Second-order bounds on the quadrupole moment Θ_xx of cyclopentadienone

Cyclopentadienone, C₅H₄O, is the planar ring C(O)–CH–CH–CH–CH, numbered 1 to 5 in that order, with O6 on C1. The ring atoms lie on a circle in the yz plane, with z pointing from its centre to C1 and numbers increasing from +z towards +y, and outside bonds are radial. Its bonds, and their symmetric copies, are C1–C2 = 1.51, C2–C3 = 1.35, C3–C4 = 1.49, C1–O6 = 1.21 and C–H = 1.09 Å. Ĥ is the Coulomb Hamiltonian of 6 π electrons (36 more are frozen) in 6 orbitals: π₁² π₂² π₃² of Hartree–Fock (RHF) in cc-pVDZ, and the 3 virtual π combinations closest to the STO-3G space. Its rounded integrals define a finite-basis problem, not the continuum one. Energies are in Eh, with totals counted from E(RHF) = −266.500 Eh. The Fock levels are π₁ −0.562 (37% on O6), π₂ −0.447 (28% on O6), π₃ −0.338 (33% each on C2 and C5), π₄ 0.112 (20% each on C1 and O6), π₅ 0.342 (33% each on C3 and C4) and π₆ 0.367 (43% on C1). Percentages are uncertified weights of orbitals on atoms and, below, of vectors in excitations i → a of the RHF determinant (only the largest are listed).

ψ is the lowest of 95 ¹A₁ states (in C₂v), and A is the quadrupole moment Θ_xx, ½Σq(3x² − r²) over all charges q, about the centre of nuclear charge (in ea₀²). Operators are projected on these states. Enclose ⟨A⟩ in ψ with a width quadratic in the error of the trial states φ: the normalized Møller–Plesset wavefunctions through a given order. A sharp floor under the second level may be used. Bounds are rounded outwards. Widths are taken from the printed bounds; other table entries, intermediate steps and diagnostics use unrounded values.

As exceptions, shares of the width and ratios quoted in the text come from the printed numbers. The bound s on the sine of φ's angle to ψ is rounded up.

The one-electron matrix of A has the rounded eigenvalues −0.01, 1.34 (×2), 3, 3.6, 6.72, and the nuclei and frozen electrons add −16.94. Filling the unrounded ones from either end with 3 pairs gives A₋ = −11.7 ≤ A ≤ A₊ = 9.8. The second ¹A₁ level (28% π₃² → π₄²), rounded down, is β = 0.235. A verified Cholesky factorization of Ĥ − β plus a rank-one term proves that only ψ lies below it (this step needs the whole matrix, and is not timed below). Let E and a be the means in φ, r = (Ĥ − E)φ, σ = ‖r‖ and f = (A − a)φ. By Temple and Eckart, the sine of φ's angle to ψ is at most s = σ/√(σ² + (β − E)²).

For x ⊥ φ, subtracting [Ĥ, |x⟩⟨φ| − |φ⟩⟨x|] from A leaves ⟨A⟩ unchanged since ψ is an eigenstate (the hypervirial theorem). In φ, the mean becomes a′ = a − 2⟨r, x⟩ and the spread ρ = ‖f − Kx‖, where K is Ĥ − E projected off φ. Splitting ψ along and across φ then puts ⟨A⟩ between a′ ∓ 2sρ + s²(A∓ − a′ ∓ 2σ‖x‖), and solving Kx ≈ f removes the term linear in s.

Order 4 has E = −0.0823 and σ = 0.01909, so s = 0.01909/√(0.01909² + 0.3173²) ≈ 0.0601. It has a = −2.2240, ‖f‖ = 3.844 and ⟨r, f⟩ = 0.00452. On f, K has mean 0.56867 and root mean square 0.58488, so the best multiple is x = (0.56867/0.58488²) f = 1.66 f, with ρ = 3.844×√(1 − (0.56867/0.58488)²) ≈ 0.899. With x minimizing ρ among m vectors f, Kf, …:
m | ms | ρ | ‖x‖ | a′ | 2sρ | lower | upper
0 | – | 3.84 | 0 | −2.2240 | 0.462 | −2.8 | −1.7
1 | 0.3 | 0.899 | 6.39 | −2.2391 | 0.108 | −2.39 | −2.08
2 | 0.9 | 0.360 | 7.01 | −2.2491 | 0.0432 | −2.33 | −2.16
4 | 2 | 0.0854 | 7.24 | −2.2516 | 0.0103 | −2.30 | −2.19
8 | 2 | 0.00321 | 7.26 | −2.2512 | 0.000386 | −2.287 | −2.206
16 | 3 | 1.56×10⁻⁵ | 7.26 | −2.2512 | 1.87×10⁻⁶ | −2.287 | −2.206

At m = 8 the bounds are −2.2512 − 0.000386 − 0.00361×(9.45 + 0.28) and −2.2512 + 0.000386 + 0.00361×(12.05 + 0.28). The two terms in ρ are then 0.95% of the width, against 84% at m = 0. The last x is 48% π₁ → π₄, 14% π₁ → π₆ and 11% π₂ → π₆, and its largest contributions to a′ − a are −0.0040 (π₁ π₂ → π₄²), 0.0037 (π₃² → π₄²) and −0.0030 (π₁ → π₆).

Diagonalization gives −2.25035, from which these errors are counted. Each row uses the first m within 15% of its best width, and the last column divides its width by 0.176, the distance from RHF's −2.074 to the uncertified true −2.250 (A₋ or A₊ marks a bound no better than that):
φ | dimension | σ | s | error of a | of the last a′ | width at m = 0 | m used | lower | upper | relative width
RHF | 1 | 0.253 | 0.734 | 0.18 | −0.24 | 22 | 2 | A₋ | 8 | 110
order 1 | 31 | 0.115 | 0.358 | 0.20 | −0.059 | 8.8 | 4 | −3.9 | −0.4 | 20
order 2 | 89 | 0.0607 | 0.191 | 0.12 | −0.014 | 3.9 | 4 | −2.69 | −1.75 | 5.3
order 3 | 95 | 0.0340 | 0.107 | 0.058 | −0.0035 | 2.0 | 8 | −2.37 | −2.10 | 1.5
order 4 | 95 | 0.0191 | 0.0601 | 0.026 | −0.00088 | 1.1 | 8 | −2.287 | −2.206 | 0.46
order 6 | 95 | 0.00556 | 0.0176 | 0.0043 | −6.3×10⁻⁵ | 0.29 | 8 | −2.2535 | −2.2466 | 0.039
order 8 | 95 | 0.00145 | 0.00455 | 0.00054 | −5.0×10⁻⁶ | 0.071 | 8 | −2.25058 | −2.25008 | 0.0028

From order 1 to order 8, s falls 79-fold, the plain width 120-fold and the corrected one 7000-fold. The RHF value, −2.0741599, is first excluded by order 3, and order 8 proves that correlation in this space lowers ⟨A⟩ by 0.17592 to 0.17643 ea₀². ⟨A⟩ is negative, as order 1 is the first to prove. Of the uncertified shift, −0.176, changes of occupation (chiefly π₁ −0.056, π₂ −0.076, π₃ −0.088, π₄ +0.114 and π₅ +0.056) supply 0.107. The other −0.283 is off-diagonal, A_pq times the density matrix, with its largest terms from π₁–π₄ (2×2.25×(−0.0267) ≈ −0.12), π₂–π₆ (2×1.39×(−0.0269) ≈ −0.075) and π₁–π₆ (2×1.61×(−0.0190) ≈ −0.061).